Free energy of a mixed-spin Heisenberg cluster on a ring of 6

Quantum spins a, c, e of size 1 and b, d, f of size 3/2 have H = ΣJ S·S′ = a·b + c·d + e·f − (a·f + b·c + d·e). With ħ and Boltzmann's constant 1, bound F = −T ln Z at T = 3.

Bounds are rounded outwards (lower ones down, upper ones up), and the gaps between them come from the printed numbers.

There are 3³ × 4³ = 1728 states. With X = S(S + 1) = 2 and 15/4, the means mₙ of Hⁿ over them are m₁ = 0, m₂ = ΣJ²XX′/3 = (3×2×(15/4) + 3×2×(15/4))/3 = 15 and, with no triangles, m₃ = −ΣJ³XX′/6 = −(3×2×(15/4) − 3×2×(15/4))/6 = 0. Exact integer traces give the next ones as 590, 0, 130155/4, 0.

Adding angular momenta, a·b ≥ −5/2, −a·f ≥ −3/2, −b·c ≥ −3/2, c·d ≥ −5/2, −d·e ≥ −3/2 and e·f ≥ −5/2, so H ≥ −12. Likewise a·b ≤ 3/2, −a·f ≤ 5/2, −b·c ≤ 5/2, c·d ≤ 3/2, −d·e ≤ 5/2 and e·f ≤ 3/2, so H ≤ 12.

Z/1728 is the mean over the spectrum of φ(x) = exp(−(1/3)x), whose derivatives alternate in sign. A Gauss, Radau or Lobatto rule replaces the spectrum by a few weighted nodes with the same first K moments. It fixes none, one or both of those two ends as nodes, and the others are the roots of an orthogonal polynomial. By Hermite's remainder it overestimates Z if it has a node at −12, and otherwise underestimates it.
K = 2: Radau gives (5/53) φ(−12) + (48/53) φ(5/4) ≈ 5.151 + 0.597, so F ≥ −27.611.
   Radau gives (48/53) φ(−5/4) + (5/53) φ(12) ≈ 1.3738 + 0.0017, so F ≤ −23.320.
K = 3: Lobatto gives (5/96) φ(−12) + (43/48) φ(0) + (5/96) φ(12) ≈ 2.8437 + 0.8958 + 0.0010, so F ≥ −26.322.
   Gauss, from the roots of x² − 15, gives 0.5000 φ(−√15) + 0.5000 φ(√15) ≈ 1.8182 + 0.1375, so F ≤ −24.376.
K = 4: Radau, from the roots of 129x² − 292x − 1570, gives (73/4102) φ(−12) + 0.6135 φ(−2.536) + 0.3687 φ(4.799) ≈ 0.972 + 1.429 + 0.074, so F ≥ −25.083.
   Radau, from the roots of 129x² + 292x − 1570, gives 0.3687 φ(−4.799) + 0.6135 φ(2.536) + (73/4102) φ(12) ≈ 1.826 + 0.263 + 0.0003, so F ≤ −24.574.
K = 5: Lobatto, from the roots of 129x² − 1570, gives 0.010732 φ(−12) + 0.48927 φ(−√202530/129) + 0.48927 φ(√202530/129) + 0.010732 φ(12) ≈ 0.586 + 1.565 + 0.153 + 0.0002, so F ≥ −24.869.
   Gauss, from the roots of 3x³ − 118x, gives 0.19068 φ(−√354/3) + (73/118) φ(0) + 0.1907 φ(√354/3) ≈ 1.5425 + 0.6186 + 0.0236, so F ≤ −24.708.
K = 6: Radau, from the roots of x³ − 2.626x² − 33.39x + 31.96, gives 0.0044398 φ(−12) + 0.2798 φ(−5.118) + 0.57533 φ(0.9143) + 0.14045 φ(6.830) ≈ 0.2424 + 1.5408 + 0.4242 + 0.0144, so F ≥ −24.760.
   Radau, from the roots of x³ + 2.626x² − 33.39x − 31.96, gives 0.1404 φ(−6.830) + 0.57533 φ(−0.9143) + 0.27979 φ(5.118) + 0.0044398 φ(12) ≈ 1.368 + 0.780 + 0.051 + 8×10⁻⁵, so F ≤ −24.728.

Twenty traces took 1 s. Gaps are relative to −T ln 1728 − F, which is 2.38 at the last row's midpoint, and K = 11 is skipped.
K | F ≥ | F ≤ | gap
6 | −24.760 | −24.728 | 1.3%
7 | −24.7457 | −24.7383 | 0.31%
8 | −24.7407 | −24.7394 | 0.055%
9 | −24.74010 | −24.73988 | 0.0092%
10 | −24.739944 | −24.739916 | 0.0012%
12 | −24.73992823 | −24.73992776 | 2.0×10⁻⁵%
For the lower bound at K = 6, the floor −9.77 from a certified diagonalization gives −24.750.

The susceptibility has χT = tr M²e^(−H/T)/Z, with M = ΣSᶻ. The same rules bound that trace, on the spectrum weighted by M², and it is divided by the opposite bound on Z. The mean of M² over all states is ΣX/3 = 23/4, that of M²H is (2/9)ΣJXX′ = 0, and higher powers of H give 745/12, 0, 3765/2, 0. With K = 12:
T | F ≥ | F ≤ | χT ≥ | χT ≤
12 | −90.080 | −90.079 | 5.667 | 5.668
6 | −45.963 | −45.962 | 5.434 | 5.435
3 | −24.740 | −24.739 | 4.685 | 4.686
3/2 | −15.359 | −15.358 | 3.153 | 3.156
3/4 | −11.81 | −11.73 | 1.48 | 1.84